(s + p)⊗t₁ᵤ pseudo-Jahn–Teller model with a state-dependent frequency: lowest level of a sector

A level |s⟩ (σz = −1) and three degenerate levels |i⟩ (σz = +1) are mixed by three degenerate vibrations aᵢ. Their number of quanta, N = Σaᵢ†aᵢ, has no cut-off, and in units of one quantum
H = N + 2.5σz + 0.5σzN + Σᵢ(|s⟩⟨i| + |i⟩⟨s|)(aᵢ + aᵢ†).
Enclose the lowest energy E among the states that H connects to |s⟩ with no quanta.

Bounds are rounded outwards (lower ones down, upper ones up). Gaps, misses and percentage errors come from the printed numbers.

Rotations and reflections leave one state for each N: (Σaᵢ†²)ʲ on the starting state for N = 2j, and Σaᵢ†|i⟩⟨s| on that for N = 2j+1. Raising an |s⟩ state gives Σaᵢaᵢ† = N + 3 as the squared norm, and lowering it gives N. In this chain d(n) = ⟨n|H|n⟩ and β(n) = ⟨n−1|H|n⟩², counting sites from 0.
d(2j) = 2j − 2.5 − 0.5(2j) = j − 2.5, β(2j) = 2j.
d(2j+1) = (2j+1) + 2.5 + 0.5(2j+1) = 3j + 4, β(2j+1) = 2j+3.
Thus d = −2.5, 4, −1.5, 7, −0.5, 10, 0.5, 13, … and β = 0, 3, 2, 5, 4, 7, 6, 9, ….

For any weight q > 0, a link can lower the energy by at most qψ(n)² + (β/q)ψ(n−1)², by a completed square. So H ≥ diag R, with R(n) = d(n) − q(n) − β(n+1)/q(n+1) and q(0) = 0. The weights q(2j) = 0.4(2j) and q(2j+1) = 1.25(2j+3) give
R(2j) = j − 2.5 − 0.4(2j) − 0.8 = 0.2j − 3.3,
R(2j+1) = 3j + 4 − 1.25(2j+3) − 2.5 = 0.5j − 2.25.
So R = −3.3, −2.25, −3.1, −1.75, −2.9, … and E ≥ R(0) = −3.3.

Now keep sites 0 to 7 exact. Beyond site 7, R(n) ≥ R(8) = −2.5 ≥ x = −3.096, so there the pivots of H − x, eliminated inwards by p(n) = d(n) − x − β(n+1)/p(n+1), are at least q(n). From q(8) = 3.2, rounding down:
p(7): 16.096 − 8/3.2 → 13.596
p(6): 3.596 − 9/13.596 → 2.934
p(5): 13.096 − 6/2.934 → 11.051
p(4): 2.596 − 7/11.051 → 1.962
p(3): 10.096 − 4/1.962 → 8.057
p(2): 1.596 − 5/8.057 → 0.975
p(1): 7.096 − 2/0.975 → 5.044
p(0): 0.596 − 3/5.044 → 0.001
All are positive, so E ≥ −3.096. The state ψ = (50, −17, 25, −7, 7, −2, 1) has Σψ² = 3517 and Σdψ² = −6250 + 1156 − 937.5 + 343 − 24.5 + 40 + 0.5 = −5672.5, and the links subtract 2(850√3 + 425√2 + 175√5 + 49√4 + 14√7 + 2√6) ≥ 5209, so ⟨H⟩ ≤ (−5672.5 − 5209)/3517 ≤ −3.093.

The coupling lowers the level by S = d(0) − E ≈ 0.595. Each row is a separate certificate, whose pivots keep more digits than the worked ones.
last site kept | lower (pivots) | upper (chain cut there) | gap/S | time
1 | −3.15 | −2.93 | 0.37 | 3 ms
2 | −3.14 | −3.02 | 0.20 | 3 ms
4 | −3.0977 | −3.0887 | 0.015 | 2 ms
6 | −3.09506 | −3.09468 | 6.4e-4 | 2 ms
9 | −3.0949646 | −3.0949634 | 2.0e-6 | 3 ms
11 | −3.094964360 | −3.094964344 | 2.7e-8 | 4 ms

The bound −3.3 misses by 34% of S, of which 74% is ⟨R⟩ − R(0) and 26% the dropped squares. Uncertified, ⟨N⟩ ≈ 0.542 and ⟨σz⟩ ≈ −0.803.

Second-order perturbation theory about site 0 gives −2.5 − 3/6.5 ≈ −2.9615, which is too high by 22% of S. Fourth order adds (3/6.5²)(3/6.5 − 2/1) ≈ −0.1092, and the sum, −3.0707, is too high by 4.1% of S.

With the couplings scaled by λ, new round weights, and the miss and S taken from each row's upper bound:
λ | bound from the least R | E | its miss/S
0.25 | −2.5500 | [−2.5293, −2.5292] | 71%
0.5 | −2.7000 | [−2.6227, −2.6226] | 63%
1.5 | −4.300 | [−4.196, −4.195] | 6.2%
2 | −7.00 | [−5.98, −5.97] | 30%
3 | −16.25 | [−11.26, −11.25] | 57%